Inner projections for two electrons on a sphere

Two electrons on the surface of a sphere in ℝ³ have H = −½(∇₁² + ∇₂²) + V, with V = 3/r along the chord r, for unit radius. For a radius of 3 bohr the energy is E/9 hartree. E is the lowest level of symmetry ³Pᵉ, whose states are functions of r times x₁y₂ − x₂y₁.

Bounds are rounded outwards (lower ones down, upper ones up). Gaps come from the printed numbers.

Write the state as f(r) times the free state with orbital momenta 1 and 1. On f, H = 2 + K + V, and means ⟨…⟩ have the weight r³(4 − r²) on [0, 2]. Here Krᵏ = ¼k(k + 6) rᵏ − k(k + 2) rᵏ⁻², so Kr = −3/r + (7/4)r and Kr² = −8 + 4r². Its levels are 0, 4, 10, … ⟨Krᵏ⟩ = 0 and ⟨r⟩ = 48/35 give ⟨r⁻¹⟩ = 4/5, ⟨r²⟩ = 2, ⟨r³⟩ = 64/21, ⟨r⁴⟩ = 24/5 and ⟨r⁵⟩ = 256/33.

Schwarz's inequality gives V ≥ |g⟩⟨g|/⟨g²/V⟩ for any g. Choosing g = (K − ε)f makes this weaker repulsion solvable: it lifts as many of K's levels above ε as the quadratic form G = ⟨fg⟩ + ⟨g²/V⟩ has negative directions. Try f = 1 + r, with Kf = −3/r + (7/4)r and 1/V = r/3:
⟨f²⟩ = ⟨1 + 2r + r²⟩ = 1 + 96/35 + 2 = 201/35
⟨f Kf⟩ = ⟨−3/r − 3 + (7/4)r + (7/4)r²⟩ = −12/5 − 3 + 12/5 + 7/2 = 1/2
⟨rf²⟩ = ⟨r + 2r² + r³⟩ = 48/35 + 4 + 64/21 = 884/105
⟨rf Kf⟩ = ⟨−3 − 3r + (7/4)r² + (7/4)r³⟩ = −3 − 144/35 + 7/2 + 16/3 = 361/210
⟨r(Kf)²⟩ = ⟨9/r − (21/2)r + (49/16)r³⟩ = 36/5 − 72/5 + 28/3 = 32/15.
So G ≈ 1.2111 − 6.8889ε + 2.8063ε², negative from 0.191 to 2.264. Hence E − 2 ≥ 2.264. This f has the exact cusp, so (K + V)f = 3 + (7/4)r, with mean 2.26617 and variance 0.00565. Temple's bound with the free level 4 is 2.262.

At ε = 2.264, one level must be lifted:
f = 1 + r + 0.059r²
g = −3/r − 2.736 − 0.514r + 0.102424r²
⟨fg⟩ ≈ ⟨−3/r − 5.736 − 3.427r − 0.573r² + 0.072098r³ + 0.006043r⁴⟩ ≈ −13.7332
⟨g²/V⟩ ≈ ⟨3/r + 5.472 + 3.5232r + 0.73269r² − 0.098756r³ − 0.035097r⁴ + 0.0034969r⁵⟩ ≈ 13.7269.
G ≈ −0.0063 < 0, so E − 2 ≥ 2.264. Bazley's projection on 1, 2, 4, 8 and 16 of K's eigenfunctions gives 2.187, 2.250, 2.2623, 2.26456 and 2.264931.

Building f from the first n of 1, r, r², …, with Rayleigh–Ritz in the same, encloses E − 2. Gaps are relative to V's shift of this level, about 2.26.
n | lower | upper | gap | time
2 | 2.26468 | 2.26513 | 0.020% | 7 ms
3 | 2.2649907 | 2.2649937 | 0.00013% | 7 ms
4 | 2.264993049 | 2.264993096 | 2.1×10⁻⁶% | 10 ms
So 4.264993049 ≤ E ≤ 4.264993096.